Closing an energy window from both sides: the valence electrons of MgC⁺ at 3.55 Å

MgC⁺, with its nuclei 3.55 Å apart along z. We keep 5 electrons in 8 delocalized ROHF/cc-pVDZ orbitals of the doublet, named by their main parts, and freeze the other 12. Filled in the mean field: 1 = s(C), 2 = σ(Mg–C). Half filled: 3 = px(C). Empty: 4 = pz(Mg) − σ*(Mg–C), 5 = py(Mg) + py(C), 6 = px(Mg), 7 = py(Mg) − py(C), 8 = pz(Mg) + σ*(Mg–C).

H = Σ h_pq E_pq + ½ Σ (pq|rs)(E_pq E_rs − δ_qr E_ps), where E_pq = a_p†a_q + b_p†b_q, and a and b annihilate up and down electrons. Our bounds are for this finite model, defined by these rounded integrals, with h_pq = h_qp, (pq|rs) = (qp|rs) = (rs|pq) and all others zero. Repulsion integrals under 8 were replaced by their mean field. All energies are in millihartree.
h11 = −2591, h22 = −1500, h33 = −2259, h44 = −1679, h55 = −2106, h66 = −932, h77 = −1073, h88 = −1213, h12 = 48, h14 = −34, h18 = 71, h24 = −474, h28 = 122, h36 = 31, h48 = 436, h57 = 407
(11|11) = 589, (11|22) = 277, (11|33) = 583, (11|44) = 373, (11|55) = 527, (11|66) = 138, (11|77) = 188, (11|88) = 238, (22|22) = 267, (22|33) = 268, (22|44) = 258, (22|55) = 261, (22|66) = 221, (22|77) = 226, (22|88) = 246, (33|33) = 622, (33|44) = 358, (33|55) = 506, (33|66) = 137, (33|77) = 183, (33|88) = 232, (44|44) = 310, (44|55) = 336, (44|66) = 190, (44|77) = 209, (44|88) = 242, (55|55) = 510, (55|66) = 146, (55|77) = 195, (55|88) = 228, (66|66) = 255, (66|77) = 217, (66|88) = 214, (77|77) = 238, (77|88) = 217, (88|88) = 246
(12|12) = 36, (13|13) = 121, (14|14) = 66, (15|15) = 105, (17|17) = 14, (18|18) = 23, (23|23) = 9, (24|24) = 101, (25|25) = 12, (26|26) = 36, (27|27) = 33, (28|28) = 48, (34|34) = 17, (35|35) = 28, (45|45) = 17, (46|46) = 21, (47|47) = 21, (48|48) = 77, (57|57) = 59, (67|67) = 13, (68|68) = 13, (78|78) = 12
(11|12) = −24, (11|18) = −31, (11|24) = 172, (11|28) = −54, (11|36) = −15, (11|48) = −148, (11|57) = −140, (22|14) = 10, (22|24) = 20, (22|28) = 15, (22|48) = −31, (22|57) = −15, (33|12) = −24, (33|18) = −31, (33|24) = 163, (33|28) = −51, (33|36) = −17, (33|48) = −141, (33|57) = −133, (44|18) = −17, (44|24) = 67, (44|28) = −36, (44|48) = −60, (44|57) = −54, (55|12) = −19, (55|18) = −27, (55|24) = 138, (55|28) = −41, (55|36) = −12, (55|48) = −121, (55|57) = −130, (66|12) = 13, (66|14) = 10, (66|24) = −49, (66|28) = 21, (66|48) = 24, (66|57) = 27, (77|12) = 9, (77|14) = 8, (77|24) = −26, (77|28) = 13, (77|57) = 15, (88|12) = 13, (88|14) = 18, (88|18) = −12, (88|28) = 8, (88|48) = −8
(12|14) = 47, (12|18) = −22, (12|24) = −14, (12|28) = 13, (12|48) = 8, (12|57) = 13, (13|38) = −9, (14|18) = −36, (14|28) = 8, (15|17) = −38, (15|27) = 8, (18|24) = −8, (18|48) = 11, (18|57) = 9, (23|34) = 12, (24|28) = −24, (24|48) = −80, (24|57) = −66, (25|27) = 9, (25|45) = 8, (25|47) = −12, (26|46) = −25, (27|45) = −10, (27|47) = −21, (28|48) = 8, (28|57) = 24, (34|38) = −10, (35|37) = −10, (45|58) = −8, (48|57) = 51

We want a narrow window on the energy E of the lowest doublet. Is the lower bound or the trial state more at fault? The variational 2-RDM (two-electron reduced density matrix) lower bound, or bootstrap, is a semidefinite program. Its unknowns are the one- and two-body moments (expectation values), and it minimizes ⟨H⟩ under conditions that the true state meets. The moments that it finds, the minimizer, need not be those of any state. They can be taken real, and averaged over spin rotations and the changes of orbitals' signs that leave H unchanged. For an open shell, averaging over rotations makes the program smaller but the bound weaker. We start with the sum rules ⟨N⟩ = 5, ⟨E_pq N⟩ = 5⟨E_pq⟩ and ⟨S²⟩ = ¾, and with ⟨O†O⟩ ≥ 0 for every O that removes two electrons (the P condition), adds two (Q) or moves one (G). At each step we try further conditions, going on to larger ones, up to a limit, if none gains much. We shortlist them by their results, and from that list keep the cheapest that gains at least half as much as the best. We then try some larger trial states, and take the smallest that would gain more than that condition did. As if full CI were out of reach, we allow at most 856 coefficients.

For orbital 1, say, α1 = a1†a1, β1 = b1†b1, α1′ = 1 − α1, n1 = E11, m1 = 2 − n1, q1 = n1 − 1, S1 is its spin, and z1, s1 and d1 project on zero, single and double occupation. A configuration lists the number of electrons in each orbital. The upper bound comes from a cheap configuration-interaction (CI) trial state, here CI in the configurations 22100000, 20120000, 21110000, 02102000, 20100002, 02120000, 20110001, 20100200 and 20100020, at −7050.538. Its main configurations, with their weights rounded down, are 22100000 70.0%, 21110000 14.1%, 20120000 13.0%, 20110001 1.2%, 02102000 0.96%, 20100002 0.15%. We start from the minimizer's likeliest configuration, and add others, now and later, in order of their gains in perturbation theory. Numbers are computed in floating point unless they are called proved. Proved bounds are rounded outwards. Unproved energies and gains can be off by 1 in their last digit, as we round them so that they add up. Working uses the printed numbers, an expectation value given without working uses the unrounded moments, and a 0 may be a small number rounded.

Step 1. P, Q and G give −7102.659, which leaves a gap of 52.121. We show a few of the moments, rounded, in units of 10⁻⁴. We mostly pick ones that differ a lot from the trial state's, or that a test below depends on.
moment | meaning | trial state | minimizer
n5 | electrons in orbital 5 | 194 | 5277
s3 | px(C) singly occupied | 10000 | 5172
z1 | s(C) empty | 105 | 808
S1·S3 | spin correlation of s(C) and px(C) | 0 | 286
S1·S5 | spin correlation of s(C) and orbital 5 | 0 | 281
E75 | an electron from orbital 5 to orbital 7 | 0 | −1426
E31² | a pair from s(C) to px(C) | 0 | −2482
Against the trial state, the minimizer changes the terms of H that move no electrons by +121.53. Among the others, it saves most on moving an electron from orbital 5 to orbital 7 (−34.49), then a pair from s(C) to px(C) (−30.04), then an electron from σ(Mg–C) to orbital 4 (−21.39).

Erdahl's T1 condition is ⟨O†O + OO†⟩ ≥ 0 for any sum O of products of three annihilators. The three-body terms cancel. T2 is like T1, but for products of a creator followed by two annihilators. The negative eigenvalues of the whole T1 matrix, over spin orbitals, add up to −5095 in those units, with most weight on products of the orbitals 135 (11%), 145 (7%), 134 (7%) and 138 (5%). Those of T2 add up to −23653, led by 1†12 (6%), 1†14 (6%), 2†24 (4%) and 2†14 (4%).

To find the numbered tests, we scan thousands of simple inequalities at the minimizer, and pick a few that it breaks, favouring short ones with a large estimated gain.

(1) While s(C) holds one electron, the other orbitals have spin 0 or 1, to make ½ in all. Then S1·S = ½(S² + S1² − (S − S1)²) is ¾ or −¼. So S1·S ≤ ¾ s1.
⟨S1·S⟩ = ⟨¾ s1 + S1·S2 + S1·S3 + S1·S4 + S1·S5 + S1·S6 + S1·S7 + S1·S8⟩ = ¾(89) + (−143) + 286 + 107 + 281 + (−7) + 14 + (−22) ≈ 583
⟨¾ s1 − S1·S⟩ = ¾(89) − 583 ≈ −516, which is impossible. The trial state gives 0.

(2) An odd number of electrons in orbital 5 leaves a net spin. With Y = n5 − 1 and T = 2 S1 − S5, Y + 2Tz is odd, so its square is at least 1, and averaging over rotations gives 3Y² + 4T² ≥ 3.
⟨Y²⟩ = ⟨1 − n5 + 2 d5⟩ = 10000 − 5277 + 2(135) = 4993
⟨T²⟩ = ⟨3 s1 + ¾ s5 − 4 S1·S5⟩ = 3(89) + ¾(5007) − 4(281) ≈ 2898
⟨3Y² + 4T² − 3⟩ = 3(4993) + 4(2898) − 30000 = −3429, which is impossible. The trial state gives 0.

Braces limit O to some orbitals. Three sets in braces give the orbitals for each of O's three factors. Doublet or quartet limits O to that spin. We can ask that a few orbitals have a positive reduced density matrix, with only the electron numbers and spins that the other orbitals can complete. Its higher moments are new unknowns, shared with any other condition on those orbitals. Three-positivity is ⟨O†O⟩ ≥ 0 for every O with terms of degree one and three, with the three-body moments as new unknowns.
A condition's cost is its number of Lagrange multipliers: one for an equation or inequality, and r(r + 1)/2 for each spin block with r rows, which makes 6304 for P, Q and G. Its least eigenvalue is that of its matrix at the current minimizer, in the moments' units, with a row for each distinct product of operators. Its gain is the rise in the bound when we add it and solve again. A density matrix has a row for each allowed state. Higher moments are chosen to make the least eigenvalue as large as possible, even where kept conditions share them.
To search for good orbitals for a type of condition, we estimate the gains of many choices, solve with up to three of the most promising, and list the best. Other candidates may just take the orbitals of a numbered test. In all we solve with 10 conditions, and list 7.
condition | cost | least eigenvalue | gain
(1) alone | 1 | – | 4.582
(1) for every choice of orbitals | 8 | – | 4.582
(2) for every choice of orbitals | 56 | – | 3.863
quartet T2 on {1,2,4,8} | 300 | −375 | 4.982
density matrices of {1,2,4}, {1,3,5}, {1,4,5} and {1,5,7} | 416 | −43 | 13.416
T1 on {1}{2,3,5,7}{3,4,5,7,8} | 601 | −242 | 4.213
three-positivity on {1,3,5} | 1094 | −201 | 7.790
We keep the density matrices of {1,2,4}, {1,3,5}, {1,4,5} and {1,5,7}, and the gap falls to 38.705.

We can also lower the upper bound. The trial state has 11 coefficients, one for each spin-adapted configuration, and we try some with more.
trial state | coefficients | fall in energy
the same CI with 21100001 and 02101010 added | 15 | 9.629
the same CI with 21100001, 02101010, 00122000, 01112000, 02110001, 11110001, 01111010 and 00121010 added | 32 | 17.270
CI with at most one singly occupied orbital | 168 | −3.648
CISD (up to two electrons moved from 22100000) | 208 | 12.659
We move to the same CI with 21100001, 02101010, 00122000, 01112000, 02110001, 11110001, 01111010 and 00121010 added, at −7067.808, and the gap falls to 21.435.

Step 2. The unit is now 10⁻³.
moment | meaning | trial state | minimizer
q3 | excess electrons in px(C) | 0 | −447
s3 | px(C) singly occupied | 1000 | 519
z1 | s(C) empty | 22 | 41
E75 | an electron from orbital 5 to orbital 7 | −11 | −106
E84m1 | an electron from orbital 4 to orbital 8, times holes in s(C) | −2 | −25

The negative eigenvalues of T1 add up to −225, led by 135 (8%), 228 (8%), 245 (8%) and 248 (7%). Those of T2 add up to −1260, led by 1†18 (5%), 1†12 (4%), 4†28 (4%) and 1†13 (3%).

T2′ extends T2 by letting each of its two squares add its own single annihilators, on any of the same orbitals, to O.
(3) This tests the amplitude for moving an electron from orbital 4 to orbital 8 with the T2′ operators u = b1†a1b8, v = α1′a4 and w = β1′a4, writing (u,v) for ⟨u†v + vu†⟩.
(u,u) = ⟨α1β1′β8 + α1′β1β8′⟩ = ⟨½ m1 − z1 − ⅔ S1·S8⟩ = ½(91) − 41 − ⅔(2) ≈ 3.2
(v,v) = ⟨α1′α4 + α1′α4′⟩ = ⟨½ m1⟩ = ½(91) = 45.5
(w,w) = ⟨β1′α4 + β1′α4′⟩ = ⟨½ m1⟩ = ½(91) = 45.5
(u,v) = ⟨−a1†b8†b1a4⟩ = ⟨⅙ E84m1 − ⅓ E81E14⟩ = ⅙(−25) − ⅓(4) = −5.5
(u,w) = ⟨a1†b8†b1a4⟩ = ⟨−⅙ E84m1 + ⅓ E81E14⟩ = −⅙(−25) + ⅓(4) = 5.5
(v,w) = ⟨α1′β1′⟩ = ⟨z1⟩ = 41
For O = u + v − w, (O,O) = 3.2 + 45.5 + 45.5 + 2(−5.5) − 2(5.5) − 2(41) = −9.8, which is impossible. The trial state gives 1.3.

We solve with 10 conditions, and list 7.
condition | cost | least eigenvalue | gain
(3) alone | 1 | – | 0.204
(3) with any coefficients | 6 | −4.3 | 0.243
quartet T2 on {1,2,4,8} | 300 | −13 | 1.593
quartet T2 on {1,3,4,8}†{1,3,4,8}{2,3,4,8} | 820 | −9.5 | 1.326
three-positivity on {1,3,5} | 1094 | 0.14 | 0.000
density matrices of {1,2,4,8} and {1,3,4,8} | 1694 | −0.81 | 6.975
T1 on {1,3}{3,5,7,8}{2,4,5,7,8} | 1929 | −11 | 0.993
The last addition has cut the gain of three-positivity on {1,3,5} from 7.790 to 0.000. We keep the density matrices of {1,2,4,8} and {1,3,4,8}, and the gap falls to 14.460.

trial state | coefficients | fall in energy
the same CI with 01102001, 12110000, 02100020, 00112001, 11101010, 02100002, 11120000 and 12100001 added | 49 | 1.856
multireference CISD (up to two electrons moved from 22100000 or 21110000) | 384 | −1.503
multireference CISD (up to two electrons moved from 22100000, 21110000 or 20120000) | 420 | 2.195
CISDT (up to three electrons moved from 22100000) | 608 | −0.254
The condition gained more, so the trial state stays.

Step 3.
moment | meaning | trial state | minimizer
q3 | excess electrons in px(C) | 0 | −729
s3 | px(C) singly occupied | 1000 | 225
z1 | s(C) empty | 22 | 35
E75 | an electron from orbital 5 to orbital 7 | −11 | −157
E51E72 | electrons from s(C) to orbital 5 and from σ(Mg–C) to orbital 7 | 0 | −188
Against the trial state, the minimizer changes the terms of H that move no electrons by +78.08. Among the others, it saves most on moving an electron from orbital 5 to orbital 7 (−37.81), then a pair from s(C) to px(C) (−31.18), then two electrons from σ(Mg–C) and orbital 5 to orbitals 4 and 7 (−14.11).

The negative eigenvalues of T1 add up to −167, led by 245 (23%), 135 (18%), 227 (9%) and 247 (6%). Those of T2 add up to −828, led by 2†25 (8%), 4†27 (4%), 2†24 (4%) and 1†17 (4%).

(4) This tests the amplitude for moving two electrons from s(C) and σ(Mg–C) to orbitals 5 and 7 with the T2 operators u = b1†a1b5, v = a7†a1a2 and w = b7†a1b2.
(u,u) = ⟨α1β1′β5 + α1′β1β5′⟩ = ⟨½ m1 − z1 − ⅔ S1·S5⟩ = 2
(v,v) = ⟨α1α2α7′ + α1′α2′α7⟩ = ⟨1 − ½ m1 − ½ m2 − ½ n7 + ¼ m1m2 + ¼ m1n7 + ¼ m2n7 + ⅓ S1·S2 − ⅓ S1·S7 − ⅓ S2·S7⟩ = 703
(w,w) = ⟨α1β2β7′ + α1′β2′β7⟩ = ⟨1 − ½ m1 − ½ m2 − ½ n7 + ¼ m1m2 + ¼ m1n7 + ¼ m2n7 − ⅓ S1·S2 + ⅓ S1·S7 − ⅓ S2·S7⟩ = 702
(u,v) = ⟨a7†b5†b1a2⟩ = ⟨⅓ E51E72 + ⅙ E71E52⟩ = −48
(u,w) = ⟨b5†b7†b2b1⟩ = ⟨⅙ E51E72 − ⅙ E71E52⟩ = −46
(v,w) = ⟨a2†b7†b2a7⟩ = ⟨−⅔ S2·S7⟩ = 1
For O = 18u + v + w, (O,O) = 324(2) + 703 + 702 + 36(−48) + 36(−46) + 2(1) = −1329, which is impossible. The trial state gives 1517.

We solve with 17 conditions, and list 9. From a long list like this one we also drop some at random, but never the best of all.
condition | cost | least eigenvalue | gain
(4) with any coefficients | 6 | −4.5 | 0.354
quartet T2 on {1,2,4,8} | 300 | 0.38 | 0.000
density matrices of {1,2,5}, {2,4,5}, {3,4,6} and {3,5,7} | 416 | −2.3 | 0.740
density matrix of {1,2,5,7} | 847 | −0.41 | 1.667
quartet T2 on {1,2,4,8}†{1,4,5,7,8}{2,4,5,7,8} | 1830 | −7.5 | 0.351
T1 on {1,3,4,5,6,7} | 2695 | −13 | 0.615
T2 on {1,2,4,5,7}†{1,4}{2,4,5,7} | 3480 | −11 | 1.186
quartet T2 on {1,2,4,7,8}†{1,3,4,5,6,7,8}{2,3,4,5,6,7,8} | 9870 | −11 | 0.455
all of T1 | 15792 | −25 | 1.742
We keep the density matrix of {1,2,5,7}, and the gap falls to 12.793.

trial state | coefficients | fall in energy
CI with a fixed number of electrons in each group of orbitals (2 in {1,3}, 2 in {2,4}, 1 in {5,7}, 0 in {6}, 0 in {8}) | 34 | −12.790
the same CI with 01102001, 12110000, 02100020 and 00112001 added | 39 | 1.101
the same CI with 01102001, 12110000, 02100020, 00112001, 11101010, 02100002, 11120000 and 12100001 added | 49 | 1.856
CI with at most three singly occupied orbitals | 728 | 3.959
We move to the same CI with 01102001, 12110000, 02100020, 00112001, 11101010, 02100002, 11120000 and 12100001 added, at −7069.664, and the gap falls to 10.937.

Step 4. The unit is now 10⁻⁴.
moment | meaning | trial state | minimizer
d6 | px(Mg) doubly occupied | 7 | 60
q3 | excess electrons in px(C) | 0 | −6556
s3 | px(C) singly occupied | 10000 | 3057
S3·S6 | spin correlation of px(C) and px(Mg) | 0 | −162
E75 | an electron from orbital 5 to orbital 7 | −117 | −1418

The negative eigenvalues of T1 add up to −1460, led by 135 (17%), 245 (15%), 227 (8%) and 226 (7%). Those of T2 add up to −6478, led by 2†25 (7%), 2†24 (4%), 4†26 (4%) and 4†24 (4%).

(5) W = 2 S3·S6 + S4·S6 vanishes unless px(Mg) has an unpaired electron. If only orbital 3 has one too, W ≥ −3/2, and if only 4 has, W ≥ −¾. If both have, W is ¾ in the quartet and −¾ ± ½√3 in the doublets. So, rounding down, W ≥ −(13/8) s6.
⟨(13/8) s6 + 2 S3·S6 + S4·S6⟩ = (13/8)(168) + 2(−162) + (−60) = −111, which is impossible. The trial state gives 0.

We solve with 9 conditions, and list 7.
condition | cost | least eigenvalue | gain
density matrix of {3,4,6} | 104 | −3.5 | 0.055
(5) for every choice of orbitals | 336 | – | 0.026
density matrices of {1,3,6}, {2,3,6}, {3,4,6} and {3,6,7} | 416 | −3.6 | 0.184
quartet T2 on {2,3,4,5,6,7} | 4095 | −94 | 0.215
three-positivity on {2,3,4,5} | 5732 | −205 | 0.652
quartet T2 on {2,3,4,5,6,7}†{1,3,4,5,6,7,8}{2,3,4,5,6,7,8} | 14196 | −110 | 0.255
all of T1 | 15792 | −144 | 1.341
We keep all of T1, and the gap falls to 9.596.

trial state | coefficients | fall in energy
the same CI with 01101011 and 11100002 added | 56 | 0.281
the same CI with 01101011, 11100002, 00120020 and 10120001 added | 59 | 0.522
the same CI with 01101011, 11100002, 00120020, 10120001, 01120001, 20101010, 00111011 and 01110020 added | 70 | 0.812
multireference CISD (up to two electrons moved from 22100000, 21110000 or 20120000) | 420 | 0.339
The condition gained more, so the trial state stays.

Step 5.
moment | meaning | trial state | minimizer
n5 | electrons in orbital 5 | 392 | 7107
q3 | excess electrons in px(C) | 0 | −7173
s3 | px(C) singly occupied | 10000 | 2416
E75 | an electron from orbital 5 to orbital 7 | −117 | −1747
E31² | a pair from s(C) to px(C) | 0 | −2401
Against the trial state, the minimizer changes the terms of H that move no electrons by +73.77. Among the others, it saves most on moving an electron from orbital 5 to orbital 7 (−37.26), then a pair from s(C) to px(C) (−29.05), then two electrons from σ(Mg–C) and orbital 5 to orbitals 4 and 7 (−13.02).

The whole T1 matrix has hardly any negative part. The negative eigenvalues of T2 add up to −5389, led by 4†24 (10%), 2†24 (7%), 2†25 (5%) and 4†45 (4%).

We solve with 5 conditions, and list 3.
condition | cost | least eigenvalue | gain
density matrix of {2,3,4,5} | 847 | −6.9 | 0.689
three-positivity on {2,3,4,5} | 5732 | −185 | 0.505
quartet T2 | 25200 | −229 | 0.526
We keep the density matrix of {2,3,4,5}, and the gap falls to 8.907.

trial state | coefficients | fall in energy
the same CI with 01101011 and 11100002 added | 56 | 0.281
the same CI with 01101011, 11100002, 00120020 and 10120001 added | 59 | 0.522
multireference CISD (up to two electrons moved from 22100000, 21110000 or 20120000) | 420 | 0.339
CI with at most three singly occupied orbitals | 728 | 2.103
We move to CI with at most three singly occupied orbitals, at −7071.767, and the gap falls to 6.804.

We stop here, as the conditions' gains have become small next to their total so far.

These five additions cost 19596. Leaving out each addition in turn would lose 0.051, 5.005, 1.270, 1.099 and 0.689. For comparison, with the last trial state, P, Q and G would leave 20.834 with all of T1 at a cost of 15792, or 7.985 with all of T2′ at a cost of 164856.

For the member of the multiplet with Sz = S, which S₊ annihilates, instead of the average over rotations, P, Q and G alone would cost 18200 and leave an energy gap of 18.171.

For the conditions that we kept, the Lagrange multipliers write H as a constant plus terms with nonnegative expectation values (a sum-of-squares certificate, too long to print). Rounding them and the trial state, checking in exact arithmetic and rounding the result outwards proves −7078.572 ≤ E ≤ −7071.767.
Evaluating the certificate in the trial state shows where the remaining gap is, rounded so as to add up: 0.621 in P, 0.298 in Q, 3.023 in G, 0.046 in the density matrices of {1,2,4}, {1,3,5}, {1,4,5} and {1,5,7}, 1.239 in the density matrices of {1,2,4,8} and {1,3,4,8}, 0.303 in the density matrix of {1,2,5,7}, 0.964 in all of T1 and 0.310 in the density matrix of {2,3,4,5}. Full CI, which is affordable here, gives −7072.407, so 0.640 of the gap is the trial state's own error.